A one-dimensional mixture of four Bose gases with contact repulsion

Spinless particles fill an infinite line, with ħ = 1, total density 1 and pair potentials λc δ(x − x′). We bound the ground-state energy per particle, E, at λ = 0.05, 0.2, 0.5 and 2.

Species | Density | Mass | c with A | c with B | c with C | c with D
A (boson) | 0.1 | 1 | 4 | 4 | 0 | 4
B (boson) | 0.7 | 1 | 4 | 4 | 3 | 2
C (boson) | 0.1 | 1 | 0 | 3 | 3 | 1
D (boson) | 0.1 | 1 | 4 | 2 | 1 | 4

Bounds on E and e(γ) are rounded outwards (lower ones down, upper ones up). Gaps come from the printed numbers.

A Lieb–Liniger gas of density n, inverse mass μ and coupling g has the energy density μn³e(γ)/2, with γ = g/(μn). Here e rises from γ at weak coupling to π²/3, and is enclosed from its integral equation, at the unrounded γ. The lowest state of any symmetry is bosonic, so this is a lower bound for any set of species that share μ and g. Split H into such pieces, where the μ's of those that hold a species add to at most its 1/mass, and the g's of those that hold a pair to at most its λc. The pieces' energies add to a lower bound.

λ | Piece | n | μ | g | γ | e(γ) ≥ | Energy
0.05 | ABD | 0.9 | 0.25 | 0.05 | 0.222 | 0.1809 | 0.01648
0.05 | BCD | 0.9 | 0.26 | 0.05 | 0.214 | 0.1747 | 0.01656
0.05 | AB | 0.8 | 0.22 | 0.046 | 0.261 | 0.2090 | 0.01177
0.05 | AD | 0.2 | 0.483 | 0.1 | 1.04 | 0.6562 | 0.00127
0.05 | BC | 0.8 | 0.26 | 0.0539 | 0.259 | 0.2074 | 0.01380
0.05 | A | 0.1 | 0.047 | 0.004 | 0.851 | 0.5639 | 0.00001
0.05 | B | 0.7 | 0.01 | 0.0001 | 0.0143 | 0.01357 | 0.00002
0.05 | C | 0.1 | 0.48 | 0.0461 | 0.960 | 0.6196 | 0.00015
So E ≥ 0.0600. Unused coupling: AB 0.104, AD 0.05, BC 0.0461.
0.2 | ABD | 0.9 | 0.27 | 0.2 | 0.823 | 0.5493 | 0.05406
0.2 | BCD | 0.9 | 0.27 | 0.2 | 0.823 | 0.5493 | 0.05406
0.2 | AB | 0.8 | 0.21 | 0.18 | 1.07 | 0.6736 | 0.03621
0.2 | AD | 0.2 | 0.46 | 0.4 | 4.35 | 1.653 | 0.00304
0.2 | BC | 0.8 | 0.25 | 0.219 | 1.10 | 0.6847 | 0.04382
0.2 | A | 0.1 | 0.06 | 0.02 | 3.33 | 1.435 | 0.00004
0.2 | C | 0.1 | 0.48 | 0.181 | 3.77 | 1.536 | 0.00037
So E ≥ 0.1916. Unused coupling: AB 0.42, AD 0.2, BB 0.001, BC 0.181.
0.5 | ABD | 0.9 | 0.53 | 1 | 2.10 | 1.083 | 0.2092
0.5 | AD | 0.2 | 0.469 | 1 | 10.7 | 2.355 | 0.0044
0.5 | BC | 0.8 | 0.469 | 1 | 2.67 | 1.260 | 0.1513
0.5 | C | 0.1 | 0.531 | 0.5 | 9.42 | 2.267 | 0.0006
So E ≥ 0.365. Unused coupling: AB 1, BC 0.5, CD 0.5.
2 | ABD | 0.9 | 0.3 | 2 | 7.41 | 2.086 | 0.2281
2 | BCD | 0.9 | 0.3 | 2 | 7.41 | 2.086 | 0.2281
2 | AB | 0.8 | 0.16 | 1.5 | 11.7 | 2.419 | 0.0991
2 | AD | 0.2 | 0.4 | 4 | 50.0 | 3.042 | 0.0049
2 | BC | 0.8 | 0.24 | 2.45 | 12.8 | 2.474 | 0.1520
2 | A | 0.1 | 0.14 | 0.5 | 35.7 | 2.951 | 0.0002
2 | C | 0.1 | 0.46 | 1.55 | 33.7 | 2.932 | 0.0007
So E ≥ 0.713. Unused coupling: AB 4.5, AD 2, BB 0.05, BC 1.55.

From above, a group of species shares one Lieb–Liniger wavefunction, with μ averaged over its particles and g over its pairs. Groups that overlap are independent, and add the mean field λc n n′ for each two of their species. Separate domains divide the line; n is then the density inside one, and its energy is weighted by its share.

λ | Group | Domain (share) | n | μ | g | γ | e(γ) ≤ | Energy
0.05 | A | 1 (0.15) | 2/3 | 1 | 0.2 | 0.300 | 0.23608 | 0.005246
0.05 | C | 1 (0.15) | 2/3 | 1 | 0.15 | 0.225 | 0.18298 | 0.004066
0.05 | B | 2 (0.85) | 14/17 | 1 | 0.2 | 0.243 | 0.19588 | 0.046496
0.05 | D | 2 (0.85) | 2/17 | 1 | 0.2 | 1.70 | 0.94115 | 0.000651
Mean field adds 0.008235, so E ≤ 0.0647.
0.2 | A | 1 (0.15) | 2/3 | 1 | 0.8 | 1.20 | 0.7334 | 0.01630
0.2 | C | 1 (0.15) | 2/3 | 1 | 0.6 | 0.900 | 0.5893 | 0.01310
0.2 | BD | 2 (0.85) | 16/17 | 1 | 0.7125 | 0.757 | 0.5141 | 0.18216
So E ≤ 0.2116.
0.5 | A | 1 (0.15) | 2/3 | 1 | 2 | 3.00 | 1.3522 | 0.0300
0.5 | C | 1 (0.15) | 2/3 | 1 | 1.5 | 2.25 | 1.1341 | 0.0252
0.5 | BD | 2 (0.85) | 16/17 | 1 | 57/32 | 1.89 | 1.0125 | 0.3588
So E ≤ 0.414.
2 | A | 1 (0.14) | 5/7 | 1 | 8 | 11.2 | 2.3892 | 0.0609
2 | C | 1 (0.14) | 5/7 | 1 | 6 | 8.40 | 2.1834 | 0.0557
2 | BD | 2 (0.86) | 40/43 | 1 | 7.125 | 7.66 | 2.1130 | 0.7314
So E ≤ 0.848.

Method | λ = 0.05 | λ = 0.2 | λ = 0.5 | λ = 2
E ≥, pieces of one species (0.04 s per λ) | 0.0402 | 0.1243 | 0.229 | 0.416
E ≥, pieces of up to two species (0.1 s) | 0.0536 | 0.1691 | 0.317 | 0.602
E ≥, pieces of up to three species (0.1 s) | 0.0600 | 0.1916 | 0.365 | 0.713
E ≥, pieces of up to four species (0.2 s) | 0.0600 | 0.1916 | 0.365 | 0.713
E ≤, all independent | 0.0743 | 0.2604 | 0.570 | 1.777
E ≤, one group | 0.0717 | 0.2375 | 0.474 | 1.014
E ≤, all apart | 0.0803 | 0.2627 | 0.516 | 1.062
E ≤, best grouping | 0.0647 | 0.2116 | 0.414 | 0.848
best gap/upper bound | 7.3% | 9.5% | 12% | 16%